Contact forces on a line: energy bounds for AAB, AAC and AABC with masses 4 : 6 : 1

Particles on a continuous line, at zero total momentum, have H = Σpᵢ²/2mᵢ − Σgᵢⱼ δ(xᵢ − xⱼ), with ħ = 1, masses m_A = 4, m_B = 6 and m_C = 1, and couplings g_AA = 0, g_AB = 1, g_AC = 1 and g_BC = −1. Like particles are bosons. Bound the bottom E of the spectrum of AAB, AAC and AABC, and test its stability.

Bounds given as decimals are rounded outwards (lower ones down, upper ones up), and decimal values of ε down. Percentages come from the printed numbers.

Pairs. If the kinetic energy is shared out as Σaᵢⱼpᵢⱼ², with pᵢⱼ conjugate to xᵢ − xⱼ, each attractive pair contributes at least −g²/4a. With μ the reduced mass, the naive a = 1/[2μ(N − 1)], for N particles, drops the pairs' overall motion, and Hall and Post's a = (mᵢ + mⱼ)/(2μΣm) does not. Their optimized version also mixes spectators' momenta into each pᵢⱼ (particles are numbered alphabetically). Percentages are gaps to the best upper bound, relative to its size.
For AAB, the attractive pairs AB get a = 5/48 and E ≥ 2 × (−12/5) = −24/5 (96%), or a = 25/168 and E ≥ 2 × (−42/25) = −84/25 (37%). With p₁₃ = (p₁ − p₃)/2 − (30/103)p₂, the shares can be a = 0.19962, rounded down, and E ≥ −2.505 (2.1%).
For AAC, the attractive pairs AC get a = 5/16 and E ≥ 2 × (−4/5) = −8/5 (74%), or a = 25/72 and E ≥ 2 × (−18/25) = −36/25 (57%). With p₁₃ = (p₁ − p₃)/2 + (1/1202)p₂, the shares can be a = 0.49944, rounded down, and E ≥ −1.0012 (8.8%).
For AABC, the attractive pairs AB and AC get a = (5/72, 5/24) and E ≥ 2 × (−18/5) + 2 × (−6/5) = −48/5 (222%), or a = (5/36, 5/24) and E ≥ 2 × (−9/5) + 2 × (−6/5) = −6 (101%). With p₁₃ = (p₁ − p₃)/2 − (17/66)p₂ − (1/33)p₄ and p₁₄ = (p₁ − p₄)/2 + (16/57)p₂ + (79/228)p₃, the shares can be a = (0.1872, 0.3492), rounded down, and E ≥ −4.103 (38%).

Orderings. Cut space into the orderings of the particles, and split each contact's g into shares y and y′ for the two orderings that meet there. In one ordering, give the particles numbers u that step up by y from left to right. Completing the squares |∂ᵢΨ + 2mᵢuᵢΨ|², with Σmu shifted to 0, absorbs those shares and leaves the energy ε = −2[Σmu² − (Σmu)²/Σm], so E ≥ min ε. One choice is y = g/2. Another is Barta's, 2mᵢuᵢ = −∂ᵢ ln ψ for ψ = exp(−Σκᵢⱼ|xᵢ − xⱼ|) with κ = μg, and then ε is ψ's local energy. Mirror images are counted together.
For AAB, κ = 0 (AA) and 12/5 (AB).
ordering | ε for y = g/2 | 2mu from ψ | its ε
AAB | −12/7 | −12/5, −12/5, 24/5 | −84/25
ABA | −4 | −12/5, 0, 12/5 | −36/25
Halving is limited by ABA, where u = (0, 1/2, 1) and E ≥ −2[11/2 − 7²/14] = −4 (63%). Barta's choice is limited by AAB, and gives E ≥ −84/25 (37%).
For AAC, κ = 0 (AA) and 4/5 (AC).
ordering | ε for y = g/2 | 2mu from ψ | its ε
AAC | −4/9 | −4/5, −4/5, 8/5 | −36/25
ACA | −4 | −4/5, 0, 4/5 | −4/25
Halving is limited by ACA, where u = (0, 1/2, 1) and E ≥ −2[17/4 − (9/2)²/9] = −4 (335%). Barta's choice is limited by AAC, and gives E ≥ −36/25 (57%).
For AABC, κ = 0 (AA), 12/5 (AB), 4/5 (AC) and −6/7 (BC).
ordering | ε for y = g/2 | 2mu from ψ | its ε
AABC | −9/5 | −16/5, −16/5, 198/35, 26/35 | −5.503
AACB | −7/15 | −16/5, −16/5, 86/35, 138/35 | −6.875
ABAC | −88/15 | −16/5, 6/7, 8/5, 26/35 | −1.938
ABCA | −5/3 | −16/5, 6/7, −6/7, 16/5 | −2.989
ACAB | −56/5 | −16/5, 6/7, −8/5, 138/35 | −3.263
BAAC | −8/3 | −138/35, 8/5, 8/5, 26/35 | −2.212
Halving is limited by ACAB, where u = (0, 1/2, 1, 3/2) and E ≥ −2[71/4 − (27/2)²/15] = −56/5 (276%). Barta's choice is limited by AACB, and gives E ≥ −6.875 (131%).

Best shares. Maximizing min ε, with y + y′ ≥ g at each contact, is a convex problem, whose solution is rounded here. The last column compares its multipliers with the orderings' probabilities in the best one-term trial state, each rounded so that they add up to 1. For AAB:
ordering | y | ε | probability
AAB | 0, 0.604 | −2.502 | 0.604 / 0.545
ABA | 0.396, 0.396 | −2.510 | 0.396 / 0.455
So E ≥ −2.510, and with six decimals in y, E ≥ −2.505 (2.1%, 0.04 s).
For AAC:
ordering | y | ε | probability
AAC | 0, 0.75 | −1.0000 | 0.750 / 0.632
ACA | 0.25, 0.25 | −1.0000 | 0.250 / 0.368
So E ≥ −1.0000 (8.7%, 0.01 s).
For AABC:
ordering | y | ε | probability
AABC | 0, 0.65, −0.1 | −3.035 | 0.223 / 0.172
AACB | 0, 1.25, −0.9 | −3.099 | 0.076 / 0.041
ABAC | 0.43, 0.35, 0.22 | −3.101 | 0.284 / 0.337
ABCA | 0.53, −0.5, 0.78 | −3.075 | 0.103 / 0.099
ACAB | 0.56, −0.25, 0.47 | −3.099 | 0.085 / 0.080
BAAC | 0.57, 0, 0.44 | −3.102 | 0.229 / 0.271
So E ≥ −3.102, and with six decimals in y, E ≥ −3.084 (3.6%, 0.03 s).

Upper bounds. The state exp(−Σ c × gap between neighbours) is continuous if each rate c depends only on the two groups that the gap separates, and an ordering then has weight Π1/c, as does its mirror image.
For AAB, ψ has c = 12/5 (A|AB) and 24/5 (B|AA), and the weighted mean of its ε gives E ≤ −12/5. Rates (2.7, 4.5) give −2.442, and a sum of six such terms gives −2.454 (0.2 s).
For AAC, ψ has c = 4/5 (A|AC) and 8/5 (C|AA), and the weighted mean of its ε gives E ≤ −4/5. Rates (1.2, 1.4) give −0.9000, and a sum of six such terms gives −0.9199 (0.1 s).
For AABC, ψ has c = 16/5 (A|ABC), 138/35 (B|AAC), 26/35 (C|AAB), 32/5 (AA|BC) and 82/35 (AB|AC), and the weighted mean of its unrounded ε gives E ≤ −2.822. Rates (3.3, 4.1, 0.97, 5.7, 2.9) give −2.926, and a sum of six such terms gives −2.978 (2.0 s).

Result. The same method bounds the fragments, whose energies are the break-up thresholds. For AAB, −2.505 ≤ E ≤ −2.454. The thresholds obey E(AB) ≥ −6/5 and E(AA) ≥ 0, so AAB is stable by at least 1.2. For AAC, −1.0000 ≤ E ≤ −0.9199. The thresholds obey E(AC) ≥ −2/5 and E(AA) ≥ 0, so AAC is stable by at least 0.51. For AABC, −3.084 ≤ E ≤ −2.978. The thresholds obey E(AAB) ≥ −2.505, E(AC) + E(AB) ≥ −1.600, E(ABC) ≥ −1.330 and E(AAC) ≥ −1.000, and the rest are no lower than the last, so AABC is stable by at least 0.47.